Symmetry sectors of the spin-1/2 XXZ model on a graph of five sites and eight bonds

The bonds ⟨ij⟩ are 1–2, 1–3, 2–3, 2–4, 2–5, 3–4, 3–5, 4–5. H = Σ J [SᵢˣSⱼˣ + SᵢʸSⱼʸ + Δ SᵢᶻSⱼᶻ], in the sector whose total Sᶻ is N below its maximum. Enclose the lowest eigenvalue E₀, and find its symmetry, for
  (a) N = 2; J = 4; Δ = 1
  (b) N = 2; J = 4 on 4–5 and 8 elsewhere; Δ = 1
  (c) N = 2; J = 4 on 1–2, 1–3, 2–3 and 8 elsewhere; Δ = 1
  (d) N = 2; J = 8 on 1–2, 1–3, 2–3, 4–5 and 4 elsewhere; Δ = 1

The distance from E₀ to the levels of any other sector is rounded down.

(a) Split the 10 states by their signs under the site swap (2 3)(4 5) and the site swap (2 3). In a sector, the amplitudes of a few configurations fix the rest, and each row below gives Hψ at one of them.

Sector (+ +), on ↓↓↑↑↑, ↓↑↑↓↑, ↑↓↓↑↑, ↑↓↑↓↑, ↑↑↑↓↓: [[2, 4, 2, 0, 0], [4, 0, 0, 4, 0], [4, 0, −4, 8, 0], [0, 2, 2, 2, 2], [0, 0, 0, 8, 0]]. Its characteristic polynomial is x⁵ − 76x³ − 16x² + 768x + 1024 = (x − 8)(x − 4)(x + 2)²(x + 8). The lowest root is −8.

Sector (+ −), on ↑↓↑↓↑: one level, −6.

Sector (− +), on ↓↑↑↓↑, ↑↓↑↓↑: [[−4, 4], [2, −2]]. Its polynomial is x² + 6x = x(x + 6). The lowest root is −6.

Sector (− −), on ↓↓↑↑↑, ↑↓↑↓↑: [[−2, 0], [0, −2]]. Each diagonal entry, less the sizes of the rest of its row, gives the start of a Gershgorin disc: −2, −2. So no level is below −2.

So E₀ = −8, in sector (+ +). Every level of the other sectors is at least 2.00 higher.

(b) Split the 10 states by their signs under the site swap (2 3)(4 5) and the site swap (2 3).

Sector (+ +), on ↓↓↑↑↑, ↓↑↑↓↑, ↑↓↓↑↑, ↑↓↑↓↑, ↑↑↑↓↓: [[3, 8, 4, 0, 0], [8, −1, 0, 8, 0], [8, 0, −9, 16, 0], [0, 4, 4, 3, 4], [0, 0, 0, 16, −1]]. Its polynomial is x⁵ + 5x⁴ − 294x³ − 1030x² + 11125x + 44625 = (x − 15)(x − 7)(x + 5)²(x + 17). The lowest root is −17.

Sector (+ −), on ↑↓↑↓↑: one level, −9.

Sector (− +), on ↓↑↑↓↑, ↑↓↑↓↑: [[−5, 8], [4, −1]]. Gershgorin's discs start at −13, −5. So no level is below −13.

Sector (− −), on ↓↓↑↑↑, ↑↓↑↓↑: [[−5, 0], [0, −5]]. Gershgorin's discs start at −5, −5. So no level is below −5.

So E₀ = −17, in sector (+ +). Every level of the other sectors is at least 4.00 higher.

(c) Split the 10 states by their signs under the site swap (2 3)(4 5) and the site swap (2 3).

Sector (+ +), on ↓↓↑↑↑, ↓↑↑↓↑, ↑↓↓↑↑, ↑↓↑↓↑, ↑↑↑↓↓: [[3, 8, 2, 0, 0], [8, 1, 0, 4, 0], [4, 0, −7, 16, 0], [0, 2, 4, 3, 4], [0, 0, 0, 16, −3]]. Its polynomial is x⁵ + 3x⁴ − 242x³ − 630x² + 10865x + 39923 = (x − 13)(x² − 4x − 37)(x² + 20x + 83). The factor x² + 20x + 83 first vanishes at −10 − √17 ≈ −14.12 and x² − 4x − 37 first vanishes at 2 − √41 ≈ −4.40. The lowest root is −10 − √17 ≈ −14.1231.

Sector (+ −), on ↑↓↑↓↑: one level, −9.

Sector (− +), on ↓↑↑↓↑, ↑↓↑↓↑: [[−7, 4], [2, −5]]. Gershgorin's discs start at −11, −7. So no level is below −11.

Sector (− −), on ↓↓↑↑↑, ↑↓↑↓↑: [[−1, 0], [0, −1]]. Gershgorin's discs start at −1, −1. So no level is below −1.

So E₀ = −10 − √17 ≈ −14.1231, in sector (+ +). Every level of the other sectors is at least 3.12 higher.

(d) Split the 10 states by their signs under the site swap (2 3)(4 5) and the site swap (2 3).

Sector (+ +), on ↓↓↑↑↑, ↓↑↑↓↑, ↑↓↓↑↑, ↑↓↑↓↑, ↑↑↑↓↓: [[4, 4, 4, 0, 0], [4, 0, 0, 8, 0], [8, 0, −4, 8, 0], [0, 4, 2, 4, 2], [0, 0, 0, 8, 4]]. Its polynomial is x⁵ − 8x⁴ − 112x³ + 704x² + 1024x − 3072 = (x − 12)(x² − 4x − 16)(x² + 8x − 16). The factor x² + 8x − 16 first vanishes at −4 − 4√2 ≈ −9.66 and x² − 4x − 16 first vanishes at 2 − 2√5 ≈ −2.47. The lowest root is −4 − 4√2 ≈ −9.6569.

Sector (+ −), on ↑↓↑↓↑: one level, −12.

Sector (− +), on ↓↑↑↓↑, ↑↓↑↓↑: [[−8, 8], [4, −4]]. Its polynomial is x² + 12x = x(x + 12). The lowest root is −12.

Sector (− −), on ↓↓↑↑↑, ↑↓↑↓↑: [[−4, 0], [0, −4]]. Gershgorin's discs start at −4, −4. So no level is below −4.

So E₀ = −12, in sectors (+ −) and (− +). Every level of the other sectors is at least 2.34 higher. A bound from the fully symmetric sector alone would have been false.